Replacing the long-range repulsion in an eight-dot piece of the triangular lattice by a short-range lower bound

The dots, with one orbital each, lie on a triangular grid:

   1
 2   3   4   5
   6       7
     8

The 10 nearest-neighbour bonds are 1–2–3–4–5, 1–3, 2–6, 3–6, 4–7, 5–7 and 6–8. The Hamiltonian is H = −t Σ hᵢⱼ + U Σ nᵢ↑nᵢ↓ + Σ Vᵢⱼnᵢnⱼ, where hᵢⱼ = Σσ (c†ᵢσ cⱼσ + h.c.) hops along a bond. Here t = 1 and U = 6, so energies are in units of t. The last sum has each pair of dots once. At r spacings apart, Vᵢⱼ is 2/r rounded to 0.01.

E₀ is the lowest energy of this finite extended Hubbard model with six electrons. How much of the repulsion can a short-range model keep, while staying below it as an operator?

Bounds are rounded outwards (lower ones down, upper ones up), and the uniform repulsion W is rounded down. Errors come from the printed numbers.

Up to one-body terms the repulsion is ½Σᵢⱼ Vᵢⱼnᵢnⱼ, with Vᵢᵢ = U. Its rows are:
dot 1: 6.00, 2.00, 2.00, 1.15, 0.76, 1.15, 0.76, 0.76
dot 2: 2.00, 6.00, 2.00, 1.00, 0.67, 2.00, 0.76, 1.00
dot 3: 2.00, 2.00, 6.00, 2.00, 1.00, 2.00, 1.15, 1.15
dot 4: 1.15, 1.00, 2.00, 6.00, 2.00, 1.15, 2.00, 1.00
dot 5: 0.76, 0.67, 1.00, 2.00, 6.00, 0.76, 2.00, 0.76
dot 6: 1.15, 2.00, 2.00, 1.15, 0.76, 6.00, 1.00, 2.00
dot 7: 0.76, 0.76, 1.15, 2.00, 2.00, 1.00, 6.00, 1.15
dot 8: 0.76, 1.00, 1.15, 1.00, 0.76, 2.00, 1.15, 6.00

Put xᵢ = nᵢ − ρᵢ, with ρ = (0.94, 0.7, 0.48, 0.48, 0.85, 0.82, 0.69, 1.04) rounded from the density of H's numerical ground state, so that Σxᵢ = 0; all eigenvalues below are on such neutral vectors. If V − W is positive semidefinite on them, dropping ½x·(V − W)x can only lower the energy. This is Onsager's argument, and it leaves the repulsion W and a one-body potential. The simpler model's ground state, tried in the full H, also gives an upper bound. A uniform on-site W can be as large as V's least eigenvalue, 3.316, whose charge pattern is (0.31, −0.16, −0.61, 0.42, −0.17, 0.49, −0.06, −0.22). With W = 3.31, the dropped term's mean in H's numerical ground state is spread over V's eigenvectors as follows.

eigenvalue v | ⟨x²⟩ along it | ½(v − 3.31)⟨x²⟩
3.316 | 0.4043 | 0.001
3.535 | 0.4376 | 0.049
3.960 | 0.4391 | 0.143
4.217 | 0.3391 | 0.154
4.436 | 0.3600 | 0.203
5.886 | 0.1344 | 0.173
7.367 | 0.0418 | 0.085

A small semidefinite program then chooses, for each of two ranges, a W that is positive semidefinite on neutral vectors and makes that mean nearly least, and V − W ⪰ 0 is checked exactly after rounding. The table has each entry where some W isn't 0.

dot or pair | V | W on-site | W up to one bond
1 | 6.00 | 3.39 | 4.66
2 | 6.00 | 3.81 | 4.77
3 | 6.00 | 3.23 | 4.46
4 | 6.00 | 3.40 | 4.42
5 | 6.00 | 3.81 | 5.10
6 | 6.00 | 2.88 | 4.67
7 | 6.00 | 3.94 | 4.48
8 | 6.00 | 3.84 | 4.58
1–2 | 2.00 | 0 | 0.80
1–3 | 2.00 | 0 | 0.63
2–3 | 2.00 | 0 | 0.68
2–6 | 2.00 | 0 | 0.80
3–4 | 2.00 | 0 | 0.62
3–6 | 2.00 | 0 | 0.62
4–5 | 2.00 | 0 | 0.82
4–7 | 2.00 | 0 | 0.58
5–7 | 2.00 | 0 | 0.90
6–8 | 2.00 | 0 | 0.84

Each interacting model's energy is certified by Cholesky factorization in every spin sector, in about 0.8 s. The best determinant found, which breaks spin symmetry with |n↑ − n↓| up to 0.88, gives 11.962, which is 1.025 above the last row's upper bound. Errors are measured from that bound, as shares of this correlation energy.

W | largest eigenvalue of V − W | dropped term's mean in H's state | Σ⟨nᵢ↑nᵢ↓⟩ in the simpler model | E₀ ≥ | E₀ ≤ | lower bound's error
none (Hartree) | 7.37 | 4.376 | 1.17 | 5.102 | 13.026 | 569%
uniform on-site | 4.06 | 0.808 | 0.56 | 10.066 | 11.010 | 85%
on-site | 3.75 | 0.571 | 0.53 | 10.318 | 10.993 | 60%
up to one bond | 1.18 | 0.128 | 0.49 | 10.804 | 10.941 | 13%
all of V | 0.00 | 0.000 | 0.48 | 10.936 | 10.937 | –

Cutting V off in the fluctuations x, while keeping the one-body potential, isn't safe. Taking U alone or U and the bonds' Vᵢⱼ as W leaves least eigenvalues of −2.68 and −2.72 in V − W, and gives energies of about 12.828 and 10.951, both above E₀.